Ground state of 20 particles with the inverse-cube repulsion 1/r³ on a cone

20 identical classical particles lie on the cone z = 0.5ρ, ρ ≤ 1 (ρ is the distance from the z axis). Each of the 190 pairs adds v = 1/r³, with r the straight-line distance. Enclose the lowest energy E₀ over all configurations.

Bounds, including the cost of any other n, are rounded outwards (lower ones down, upper ones up). Gaps come from the printed bounds.

The tangent in r² at r = 1.45 gives v ≥ 0.82004 − 0.23402r² (rounded outwards). All points lie in a ball of squared radius 1, so Σ_pairs r² ≤ 400, and E₀ ≥ 62. A regular 20-gon at ρ = 1 has the distances 0.313, 0.618, 0.908, 1.176, 1.414, 1.618, 1.782, 1.902, 1.975, 2. Unrounded, they give v = 32.65, 4.236, 1.336, 0.6155, 0.3536, 0.2361, 0.1767, 0.1453, 0.1297, 0.1250, so E₀ ≤ 799.

The best of 600 numerical descents (point group Cs), with its particles grouped by place on the meridian, and with distances and energies from the unrounded positions:
particles | ρ | z | azimuths φ (°) | nearest r | Σv within
1 | 0 | 0 | – | 0.597 | 0
6 | 0.535 | 0.268 | 58 118 178 237 297 357 | 0.52 to 0.53 | 49.06
13 | 1 | 0.5 | 0 28 55 83 110 138 166 194 221 249 277 305 332 | 0.475 | 146.93
Pairs between rows add 27.97 (1 with 2), 9.30 (1 with 3), 131.99 (2 with 3). The total, verified and rounded up, gives E₀ ≤ 365.25.

Let K(x, x′) = Σ_m K_m(s, s′) cos m(φ − φ′), s being the place on the meridian. If each K_m is a positive semidefinite form in a few functions of s, then Σ_ij K, with i = j included, is a sum of squares. Subtracting it and sharing the one-body terms among the pairs gives E₀ ≥ 190 min [v − 2K(x, x′) + W(x) + W(x′)] with W = −K(x, x)/19. With functions adapted to the trial configuration above, a semidefinite program picks K at sampled positions, and the minimum is then bounded rigorously on small cells that cover all positions. Its dual, the relaxed optimum, is a pair distribution that no configuration need have. The table gives its (uncertified) particle count and mean z in zones cut midway between the rows above. Gaps are relative to 20a|v′(a)| = 556, with a = 0.476 the median nearest distance.
functions for m = 0, 1, … | relaxed optimum | lower bound | gap | seconds
4 2 1 1 | 1 at 0.01, 0.11 at 0.27, 18.89 at 0.5 | 169 | 35% | 7.2
4 3 2 2 1 1 1 | 0.69 at 0.03, 4 at 0.24, 15.31 at 0.5 | 301.1 | 12% | 7.8
6 4 4 3 3 2 2 1 1 1 | 1 at ≈0, 5.42 at 0.26, 13.58 at 0.5 | 357.16 | 1.5% | 8.7
8 6 6 5 4 4 4 3 3 2 2 1 1 1 1 | 1 at ≈0, 5.99 at 0.27, 13.01 at 0.5 | 364.62 | 0.11% | 12
11 9 8 7 7 6 6 5 5 4 4 3 3 3 2 2 2 1 1 1 1 | 1 at ≈0, 5.99 at 0.27, 13.01 at 0.5 | 364.93 | 0.058% | 12

A harmonic costs nothing on a thin ring where its own sum vanishes. On the trial's largest row, the unrounded angles give Σ_ij cos m(φ − φ′) = 0.0004, 1×10⁻⁷, 0, 0, 2×10⁻⁷, 0.01, 0.01, 1×10⁻⁵, 0, 0, 2×10⁻⁸, 0.05, 168.78, 0.07 for m = 1 to 14. Most of the best kernel's gap of 0.32 is lost in passing from sampled positions to whole cells.

The number n of particles with z < 0.140625 is 1 in the trial and 1 in the best kernel's relaxed optimum. Once n is fixed, pairs with two, one or no particles there can have separate minima. For n = 1 a new kernel gives 19 × 1.98505 + 171 × 1.9136 ≥ 364.94. One more kernel is made for n = 0 and one for n = 2 to 20 together (40 s in all), and each n takes the best bound from any kernel, the earlier ones included:
n | E, at least
0 | 380.73
1 | 364.94
2 | 377.08
3 | 388.91
4 to 20 | 400.05
Every ground state thus has n = 1, and any other n costs at least 11 more. In all, 364.94 ≤ E₀ ≤ 365.25, a gap of 0.056% against the tangent's 55%.